10 bosons with linear attraction and Coulomb repulsion in 3D

In the 3D continuum (ħ = 1), 10 bosons have H = Σ pᵢ²/2 + Σ (1/(4rᵢⱼ) + rᵢⱼ), with 45 pairs. Bound the lowest energy E at zero total momentum.

Final and intermediate bounds are rounded outwards (lower ones down, upper ones up), with their coefficients rounded in the safe direction. Gaps come from the printed numbers.

1. Hall and Post's identity. At zero total momentum Σ pᵢ² = Σ (pᵢ − pⱼ)²/10, so H is 1/5 of a sum over pairs of h = −∇² + 5/(4r) + 5r.

2. A Coulomb envelope. Positive powers of r are convex in 1/r, so they lie above their tangents, and −∇² − g/r ≥ −g²/(2ℓ + 2)² at angular momentum ℓ.
Touching at r = 0.85, h ≥ −∇² + 8.5 − 2.3625/r ≥ 8.5 − 2.3625²/4 ≥ 7.104.
So E ≥ 9·7.104 ≥ 63.93.

3. Local energies. If φu > 0 and Q = r(h − ε)(φu)/φ ≥ 0, then h ≥ ε at that angular momentum, by Barta's inequality. The polynomial u is the series solution of Q = 0, cut off and rounded down.
ε = 7.6, φ = exp(−2r): Q = −ru″ − (2 − 4r)u′ + (5.25 − 11.6r + 5r²)u.
Then u = 1 + 2.6r gives Q ≥ 0.05 + 12.4r − 25.2r² + 13r³ ≥ 0, as 25.2² ≤ 4·12.4·13.
ε = 8.0, φ = exp(−2.4r): Q = −ru″ − (2 − 4.8r)u′ + (6.05 − 13.76r + 5r²)u.
Then u = 1 + 3.02r + 3.16r² gives Q ≥ 0.01 + 0.047r + 12.89r² − 28.39r³ + 15.8r⁴ ≥ 0, as 28.39² ≤ 4·12.89·15.8.
ε = 8.21, φ = exp(−3r): Q = −ru″ − (2 − 6r)u′ + (7.25 − 17.21r + 5r²)u.
Then u = 1 + 3.62r + 5.12r² + 3.43r³ gives Q ≥ 0.01 + 0.035r + 0.0998r² + 16.59r³ − 33.44r⁴ + 17.15r⁵ ≥ 0, as 33.44² ≤ 4·16.59·17.15.
ε = 8.33, φ = exp(−3.5r): Q = −ru″ − (2 − 7r)u′ + (8.25 − 20.58r + 5r²)u.
Then u = 1 + 4.12r + 7.04r² + 6.40r³ + 3.14r⁴ gives Q ≥ 0.01 + 0.01r + 0.0504r² + 0.1168r³ + 17.31r⁴ − 32.63r⁵ + 15.7r⁶ ≥ 0, as 32.63² ≤ 4·17.31·15.7.
The first polynomial gives E ≥ 9·7.6 = 68.4, and the last E ≥ 9·8.33 = 74.97.

4. A trial state. With all 10 in exp(−r²/2), the relative motion has the oscillator energy 27/2, half of it kinetic, and Σ⟨1/rᵢⱼ⟩ = 45·√(2/π) ≤ 35.905 and Σ⟨rᵢⱼ⟩ = 45·2√(2/π) ≤ 71.810.

5. The upper bound. Stretching that state by t gives ⟨H⟩ ≤ 27/(4t²) + 8.9763/t + 71.81t. At t = 0.65, E ≤ 76.47.

Result: 74.97 ≤ E ≤ 76.47. Relative to the trial state's kinetic energy, (27/4)/0.65² ≈ 16.0, the gaps are 78.4% (Coulomb envelope), 50.4% (first polynomial) and 9.4% (last polynomial). The pair's numerical solution, which guided each ε, would give 76.39 (uncertified).

Second case. 10 bosons have H = Σ pᵢ²/2 + Σ (1/(2rᵢⱼ) + rᵢⱼ), with 45 pairs.

1. Hall and Post's identity. At zero total momentum Σ pᵢ² = Σ (pᵢ − pⱼ)²/10, so H is 1/5 of a sum over pairs of h = −∇² + 5/(2r) + 5r.

2. A Coulomb envelope.
Touching at r = 0.96, h ≥ −∇² + 9.6 − 2.108/r ≥ 9.6 − 2.108²/4 ≥ 8.489.
So E ≥ 9·8.489 ≥ 76.40.

3. Local energies.
ε = 8.9, φ = exp(−2r): Q = −ru″ − (2 − 4r)u′ + (6.5 − 12.9r + 5r²)u.
Then u = 1 + 3.2r gives Q ≥ 0.1 + 20.7r − 36.3r² + 16r³ ≥ 0, as 36.3² ≤ 4·20.7·16.
ε = 9.3, φ = exp(−2.2r): Q = −ru″ − (2 − 4.4r)u′ + (6.9 − 14.14r + 5r²)u.
Then u = 1 + 3.4r + 4.0r² gives Q ≥ 0.1 + 0.28r + 19.7r² − 39.6r³ + 20r⁴ ≥ 0, as 39.6² ≤ 4·19.7·20.
ε = 9.62, φ = exp(−2.9r): Q = −ru″ − (2 − 5.8r)u′ + (8.3 − 18.03r + 5r²)u.
Then u = 1 + 4.15r + 6.747r² + 5.370r³ gives Q ≥ 0.003r + 0.0008r² + 37.110r³ − 63.087r⁴ + 26.85r⁵ ≥ 0, as 63.087² ≤ 4·37.110·26.85.
ε = 9.84, φ = exp(−4.1r): Q = −ru″ − (2 − 8.2r)u′ + (10.7 − 26.65r + 5r²)u.
Then u = 1 + 5.35r + 12.41r² + 16.56r³ + 14.02r⁴ + 7.686r⁵ + 2.536r⁶ gives Q ≥ 0.005r + 0.0135r² + 0.1915r³ + 0.016r⁴ + 0.0212r⁵ + 17.174r⁶ − 29.155r⁷ + 12.68r⁸ ≥ 0, as 29.155² ≤ 4·17.174·12.68.
The first polynomial gives E ≥ 9·8.9 = 80.1, and the last E ≥ 9·9.84 = 88.56.

4. A trial state. As in the last case.

5. The upper bound. Stretching that state by t gives ⟨H⟩ ≤ 27/(4t²) + 17.953/t + 71.81t. At t = 0.72, E ≤ 89.66.

Result: 88.56 ≤ E ≤ 89.66. Relative to the trial state's kinetic energy, (27/4)/0.72² ≈ 13.0, the gaps are 102% (Coulomb envelope), 73.5% (first polynomial) and 8.5% (last polynomial). The pair's numerical solution would give 89.27 (uncertified).